Weighted clusters for the spin-1/2 Heisenberg model on the triangle-decorated triangular lattice, J = (1, 1)

Spins 1/2 sit on the infinite triangular lattice with an extra site joined to both ends of every bond. Its 2D cell has four sites (A, B1 to B3), and A(1,0) is A shifted by (1,0) cells. Each cell's nine bonds form two symmetry classes:
class 1, J₁ = 1: A–A(1,0), A–A(0,1), A–A(1,−1) (original bonds, making a connected net)
class 2, J₂ = 1: A–B1, A–B1(1,−1), A–B2, A–B2(0,1), A–B3, A–B3(−1,0) (making a connected net)
H = Σ J Sᵢ·Sⱼ counts each bond once, with ħ = 1. Bound the ground-state energy per site, e.

Bounds are rounded outwards (lower ones down, upper ones up), and a tiny safety margin can shift even round values. Gaps and percentages come from the printed numbers.

Let c₁, c₂ be the means of ⟨S·S⟩ over each class. Then e = 0.75 c₁ + 1.5 c₂. Adding angular momenta shows c₁ + 2c₂ ≥ −3/4 on a triangle (A, B3, A(1,0)). Multiplying by 0.75 gives e ≥ −0.5625.

Any state bounds e from above. These repeat a unit along the given cell vectors, perhaps with commuting or disjoint gates on top, so that interval arithmetic can evaluate them on the infinite lattice.
optimized unit | repeated by | e ≤
twelve unentangled spins | (1,1) (1,−2) | −0.2812
twelve spins with 27 commuting gates exp(−iθSᶻSᶻ), one a bond, in local axes | (1,1) (1,−2) | −0.3580
one 16-site cluster | (2,−2) (1,1) | −0.3702
one 12-site cluster joined by two 4-site gates | (1,1) (1,−2) | −0.3913

For Anderson's cluster bound, spread one cell's total couplings, 3 for c₁ and 6 for c₂, over the matching terms in a cluster, to make an operator W. Averaged over its symmetry copies, ⟨W⟩ = 4e in the ground state, so e ≥ λ/4 for its lowest eigenvalue λ. The weights can be tuned, and other terms added with weights that cancel over equivalent places, since neither changes that average. These are six of 50 clusters tried with tuned weights, each the best trade-off of bound and simplicity in its size range, except V, picked as a weaker contrast:
I, a class-1 triangle with one of its 24 neighbours: A, A(1,0), A(0,1), B2(0,1)
II, A with seven of its twelve neighbours: A, B3(−1,0), A(−1,0), B3, A(0,−1), A(−1,1), B1, B2
III, a class-2 bond with nine of its eleven neighbours: A, B1, A(−1,1), A(−1,0), A(0,1), B2(0,1), B3(−1,0), A(1,0), A(0,−1), B2, B3
IV, A with its twelve neighbours: A, A(1,0), A(−1,0), A(0,1), A(0,−1), A(1,−1), A(−1,1), B1, B2, B3, B2(0,1), B3(−1,0), B1(1,−1)
V, B1 with its two neighbours and ten further sites: B1, A, A(−1,1), A(−1,0), A(0,1), B1(1,−1), B1(−1,1), A(1,−1), A(−2,2), A(1,0), A(0,−1), A(−2,1), A(−1,2)
VI, A with its twelve neighbours and two further sites: A, B3(−1,0), A(−1,0), A(0,−1), A(−1,1), B1, B2, A(0,1), A(1,−1), A(1,0), B3, B2(0,1), B1(1,−1), B3(0,−1), B3(−1,1)

The table has certified lower bounds on e, with the number of free weights in brackets. The gap is from a row's best bound to the best trial state's energy, relative to that energy's magnitude, 0.3913.
cluster | sites | bonds by class | equal weights | tuned weights | added pair terms | added four-site terms | gap | seconds
I | 4 | 3+2 | −0.9376 | −0.5626 (1) | none free | none free | 44% | <0.1
II | 8 | 5+7 | −0.6715 | −0.4907 (6) | −0.4864 (9) | −0.4841 (24) | 24% | 0.2
III | 11 | 9+10 | −0.6276 | −0.4473 (9) | −0.4472 (21) | not run | 14% | 0.6
IV | 13 | 12+12 | −0.6237 | −0.4300 (2) | none free | −0.4290 (5) | 9.6% | 1
V | 13 | 19+6 | −0.8057 | −0.5626 (7) | −0.5626 (16) | not run | 44% | 1
VI | 15 | 12+16 | −0.5756 | −0.4295 (7) | −0.4249 (20) | not run | 8.6% | 15
On VI, tuned weights close 79% of the gap from −0.5756 and added pair terms 2.5%. The 11 sites of III beat the 13 of V by 0.1154.

Number the sites of IV from 1 to 13. Each row's terms share its weight evenly.
for | terms | equal weight | mean in a ground state of that W | tuned weight
c₁ | 1–2, 1–3, 1–4, 1–5, 1–6, 1–7 | 1.5 | 0.040 | 2.93
c₁ | 2–4, 2–6, 3–5, 3–7, 4–7, 5–6 | 1.5 | −0.225 | 0.07
c₂ | 1–8, 1–9, 1–10, 1–11, 1–12, 1–13 | 3 | −0.205 | 4.37
c₂ | 2–10, 3–12, 4–11, 5–9, 6–13, 7–8 | 3 | −0.534 | 1.63
Equal weights let c₂ be −0.534 on 2–10 but −0.205 on the equivalent 1–8. Tuning gives these two terms the weights 0.27 and 0.73, and both means become −0.266 in a mixture of the tuned W's lowest states. For total Sᶻ = 3/2, 5/2, 7/2, 9/2, 11/2, W's lowest levels are −1.7208, −1.7208, −1.7208, −1.7200, −1.7180, and no other sector goes below the least of them. With these rounded weights, interval Cholesky factorization proves W ≥ −1.7208, so e ≥ −0.4302. The table's −0.4300 comes from a separate certificate, with the weights tuned to seven decimals.

The best lower bound is the table's entry for VI with added pair terms, whose certificate isn't printed. So −0.4249 ≤ e ≤ −0.3913, which is 0.1101 to 0.1437 below the unentangled state's −0.2812.
uncertified mean | optimum of cluster VI | best trial state | difference × coefficient in e
c₁ | −0.0455 | 0.0661 | 0.0837
c₂ | −0.2605 | −0.2939 | −0.0501
The last column adds up to 0.0336, which is cluster VI's gap.

Retuning cluster IV, without added terms, at other values of J₂ gives these bounds, beside its uncertified means:
J₂ | e ≥ | c₁ | c₂
0.25 | −0.2030 | −0.19 | −0.16
0.5 | −0.2697 | −0.17 | −0.19
0.75 | −0.3430 | −0.16 | −0.20
1.25 | −0.5347 | 0.01 | −0.29
1.5 | −0.6453 | 0.04 | −0.30
2 | −0.8757 | 0.08 | −0.31
Used as a trial state at another J₂, the original ground state has energy e + (1.5 c₂)(J₂ − 1), which can't be below that row's bound. Since e ≤ −0.3913, J₂ = 2 gives c₂ ≥ (−0.8757 + 0.3913)/1.5 ≥ −0.323 and J₂ = 0.25 gives c₂ ≤ (−0.2030 + 0.3913)/(−1.125) ≤ −0.167.